A particle in a polyiamond of 17 triangles

▲A ▼B ▲C ▼D ▲E ·· ·· ··
▼F ▲G ▼H ▲I ▼J ▲K ▼L ▲M
·· ▼N ▲O ▼P ·· ▼Q ·· ··

These equilateral triangles of side 1 are joined along their common edges. Bound the lowest eigenvalue λ₁ of the continuum −∇² with hard walls. Then enclose the next levels.

Bounds are rounded outwards (lower ones down, upper ones up), and the tabulated levels μ are rounded down. Gaps and ratios come from the printed bounds.

The area is 17√3/4, so Faber–Krahn gives λ₁ ≥ 2.468. Along the three lattice directions, chord lengths ℓ are at most (4, 3, 3) in G, H, I and J; (3, 3, 3) in C, D and E; (4, 3, 2) in F and K. Each chord costs at least π²/ℓ², |∇ψ|² is 2/3 of the three squared derivatives' sum, and no triangle, listed or not, has a smaller Σ1/ℓ² than the first, so λ₁ ≥ (2π²/3)(1/16 + 1/9 + 1/9) ≥ 1.873.

Crouzeix–Raviart functions are linear on each triangle and match only at edge midpoints. Their lowest level μ obeys μu = 16u − 4s, where s sums u over the other edges of an edge's two triangles. By Collatz–Wielandt, the largest s/u for any positive u on the 19 inner edges bounds μ from below:

edge | u | s | s/u ≤
AB | 18 | 18 + 41 = 59 | 3.278
AF | 18 | 18 + 40 = 58 | 3.223
BC | 41 | 18 + 43 + 72 = 133 | 3.244
CD | 43 | 41 + 72 + 27 = 140 | 3.256
CH | 72 | 41 + 43 + 71 + 81 = 236 | 3.278
DE | 27 | 43 + 45 = 88 | 3.260
EJ | 45 | 27 + 70 + 50 = 147 | 3.267
FG | 40 | 18 + 71 + 40 = 129 | 3.225
GH | 71 | 72 + 40 + 40 + 81 = 233 | 3.282
GN | 40 | 40 + 71 + 19 = 130 | 3.250
HI | 81 | 72 + 71 + 70 + 53 = 266 | 3.284
IJ | 70 | 45 + 81 + 53 + 50 = 229 | 3.272
IP | 53 | 81 + 70 + 22 = 173 | 3.265
JK | 50 | 45 + 70 + 25 + 23 = 163 | 3.260
KL | 25 | 50 + 23 + 8 = 81 | 3.240
KQ | 23 | 50 + 25 = 75 | 3.261
LM | 8 | 25 | 3.125
NO | 19 | 40 + 22 = 62 | 3.264
OP | 22 | 53 + 19 = 72 | 3.273

So μ ≥ 16 − 4×266/81 = 232/81, from HI. Liu's bound 1/λ₁ ≤ 1/μ + (0.1893h)² allows for what such functions miss on triangles of side h. With h = 1 it gives λ₁ ≥ 2.597. From above, take a continuous piecewise linear ψ with these values on the lattice with h = 1/2, where dots lie on the wall:

     ·   ·   ·   ·   ·
   ·   6   9   9   6   ·
 ·   6  13  16  13   7   ·   ·   ·
   ·   9  16  16  10   4   1   0   ·
     ·   9  13   9   ·   1   ·   ·   ·
       ·   6   6   ·   ·   ·
         ·   ·   ·       ·

With Σψ² = 2027 and Σψψ′ = 4875 over neighbouring pairs, λ₁ ≤ 32(6081 − 4875)/(6081 + 4875) ≤ 3.523. On finer meshes, the same two methods give:

h | edges | μ | lower | upper | gap/upper | time
1/2 | 89 | 3.151 | 3.064 | 3.517 | 13% | 6 ms
1/4 | 382 | 3.2316 | 3.208 | 3.354 | 4.4% | 10 ms
1/8 | 1580 | 3.260 | 3.254 | 3.304 | 1.5% | 30 ms
1/16 | 6424 | 3.2717 | 3.270 | 3.288 | 0.55% | 0.4 s (also bounding λ₂ to λ₉)

The finest mesh also proves λ₂ ≥ ρ = 7.33. For a normalized trial state u of energy Λ < ρ and a field σ with div σ = −Λu, let η² = ∫|σ − ∇u|². Lehmann–Goerisch gives 1/λ₁ ≤ 1/Λ + ρη²/(Λ²(ρ − Λ)).

degree | triangles | η² | lower | upper Λ | gap/upper | time
2 | 68 | 0.029 | 3.249 | 3.301 | 1.6% | 8 ms
4 | 68 | 0.0066 | 3.271 | 3.2831 | 0.37% | 10 ms
2 | 144, graded | 0.00534 | 3.2741 | 3.28382 | 0.30% | 20 ms
4 | 220, graded | 3.25×10⁻⁵ | 3.278868 | 3.2789276 | 0.0018% | 30 ms

With λ₇ ≥ 16 and six trial states of degree 4, the matrix form of the same bound gives:

level | Liu, h = 1/16 | lower | upper | upper over λ₁'s
2 | 7.332 | 7.37361 | 7.37416 | 2.25
3 | 8.410 | 8.42731 | 8.42738 | 2.57
4 | 11.02 | 11.0856 | 11.0869 | 3.38
5 | 15.24 | 15.3176 | 15.3239 | 4.67
6 | 15.42 | 15.4800 | 15.4825 | 4.72